Temple and Lehmann bounds for the Hellmann pseudopotential in the d wave

In the continuum in three dimensions, H = −½∇² + V(r) in atomic units, with V(r) = −1/r + 5e^(−2r)/r. Bound the lowest level E with ℓ = 2, using N-term polynomials in r times r³ e^(−0.35r) or in r² times r³ e^(−0.015r²) as reduced radial functions. Errors are relative to the binding energy.

Bounds are rounded outwards (lower ones down, upper ones up), and Temple's parameter ρ is rounded down. Errors and the gap come from the printed numbers.

Temple's bound, E ≥ ⟨H⟩ − σ²/(ρ − ⟨H⟩) with σ² = ⟨H²⟩ − ⟨H⟩², follows from (H − E)(H − ρ) ≥ 0. It needs a ρ above ⟨H⟩ and no higher than the rest of this sector's spectrum. Interval arithmetic shows V ≥ −1/r. That Coulomb potential, a constant plus ½[−b/r] with b = 2, adds ½[−b²/(2n + 6)²] to that constant for n nodes. It therefore has its second level at ½[−(2/8)²] ≈ −0.03125, so take ρ = −0.03125. For reference, node counting gives −0.05543197 < E < −0.05543196. The tables give the N-term Ritz upper bound, that state's variance and Temple bound, and Lehmann's lower bound. Brackets give errors from the middle of the node count's interval.

For u = r³ e^(−0.35r), Hu/u = 0.05/r − 0.06125 + 5e^(−2r)/r. ⟨1/r⟩ = 7/60 ≈ 0.116667 and ⟨e^(−2r)/r⟩ = 823543/23245229340 ≈ 0.0000354285, so ⟨H⟩ ≈ −0.0552395. The square is 0.0025/r² − 0.006125/r + 0.0037515625 + 0.5e^(−2r)/r² − 0.6125e^(−2r)/r + 25e^(−4r)/r², so ⟨H²⟩ ≈ 0.0000408333 − 0.0007145833 + 0.0037515625 + 0.0000095657 − 0.0000216999 + 0.0000299237 ≈ 0.003095602 and σ² ≈ 0.00004420. Temple subtracts 0.00004420/0.02399 ≈ 0.001842.
With u normalized and ru added, the matrices of 1, H and H² are S ≈ [[1, 10], [10, 114.286]], H ≈ [[−0.0552395, −0.562106], [−0.562106, −5.99898]] and G ≈ [[0.0030956, 0.0310503], [0.0310503, 0.332418]]. From the unrounded entries, Ritz's equation is λ² + 0.074895864λ + 0.0010792055 ≈ 0. Lehmann's bound, the best Temple bound in the span, is the root below ρ of det(G − ρH − λ(H − ρS)), here λ² − 0.017172640λ − 0.0040952702 ≈ 0.
N | Ritz | its σ² | its Temple bound | Lehmann
1 | −0.05523 (0.36%) | 0.0000442 | −0.0571 (3.0%) | −0.0571 (3.0%)
2 | −0.0554240 (0.014%) | 0.0000190 | −0.05621 (1.4%) | −0.05599 (1.0%)
3 | −0.0554243 (0.014%) | 0.0000183 | −0.05619 (1.4%) | −0.05598 (0.99%)
4 | −0.0554259 (0.011%) | 0.0000159 | −0.05609 (1.2%) | −0.05566 (0.41%)
6 | −0.0554285 (0.0063%) | 0.0000106 | −0.05587 (0.79%) | −0.055509 (0.14%)
8 | −0.0554302 (0.0032%) | 6.08×10⁻⁶ | −0.05569 (0.47%) | −0.055493 (0.11%)
At N = 8 (0.1 s), the Ritz state's innermost 1% of probability carries 98% of σ², and its outermost 1% carries under 1%. The node count's ρ = −0.0312 would take Lehmann's bound to −0.055459 (0.049%).

For u = r³ e^(−0.015r²), Hu/u = −1/r + 0.105 − 0.00045r² + 5e^(−2r)/r. ⟨1/r⟩ = 8√3/(75√π) ≈ 0.1042352, ⟨r²⟩ = 350/3 ≈ 116.6667 and ⟨e^(−2r)/r⟩ ≈ 3.967635×10⁻⁶, so ⟨H⟩ ≈ −0.0517154. The square is 1/r² − 0.21/r + 0.011025 + 0.0009r − 0.0000945r² + 0.0000002025r⁴ − 10e^(−2r)/r² + 1.05e^(−2r)/r − 0.0045r e^(−2r) + 25e^(−4r)/r², so ⟨H²⟩ ≈ 0.01200000 − 0.02188939 + 0.01102500 + 0.00938117 − 0.01102500 + 0.00354375 − 0.00001718 + 0.00000417 − 0.00000015 + 0.00000156 ≈ 0.0030239 and σ² ≈ 0.0003494. Temple subtracts 0.0003494/0.02047 ≈ 0.01707.
Adding r²u gives S ≈ [[1, 116.667], [116.667, 17500]], H ≈ [[−0.0517154, −6.04835], [−6.04835, −762.717]] and G ≈ [[0.00302392, 0.343105], [0.343105, 42.9442]]. From the unrounded entries, Ritz's equation is λ² + 0.0659454λ + 0.000735857 ≈ 0. Lehmann's is λ² + 0.0335718λ − 0.00233050 ≈ 0.
N | Ritz | its σ² | its Temple bound | Lehmann
1 | −0.0517 (6.7%) | 0.000349 | −0.0688 (24%) | −0.0688 (24%)
2 | −0.0517 (6.7%) | 0.000347 | −0.0687 (24%) | −0.0679 (22%)
3 | −0.0544 (1.9%) | 0.000198 | −0.0630 (14%) | −0.0603 (8.8%)
4 | −0.05447 (1.7%) | 0.000194 | −0.0629 (13%) | −0.0602 (8.6%)
6 | −0.05506 (0.67%) | 0.000124 | −0.0603 (8.8%) | −0.0580 (4.6%)
8 | −0.05525 (0.33%) | 0.0000817 | −0.0587 (5.9%) | −0.0569 (2.6%)
At N = 8 (2.4 s), the Ritz state's innermost 1% of probability carries 62% of σ², and its outermost 1% carries 3%.

With ρ = −0.03125, the tables give at best −0.055493 ≤ E ≤ −0.0554302, a gap of 0.11%.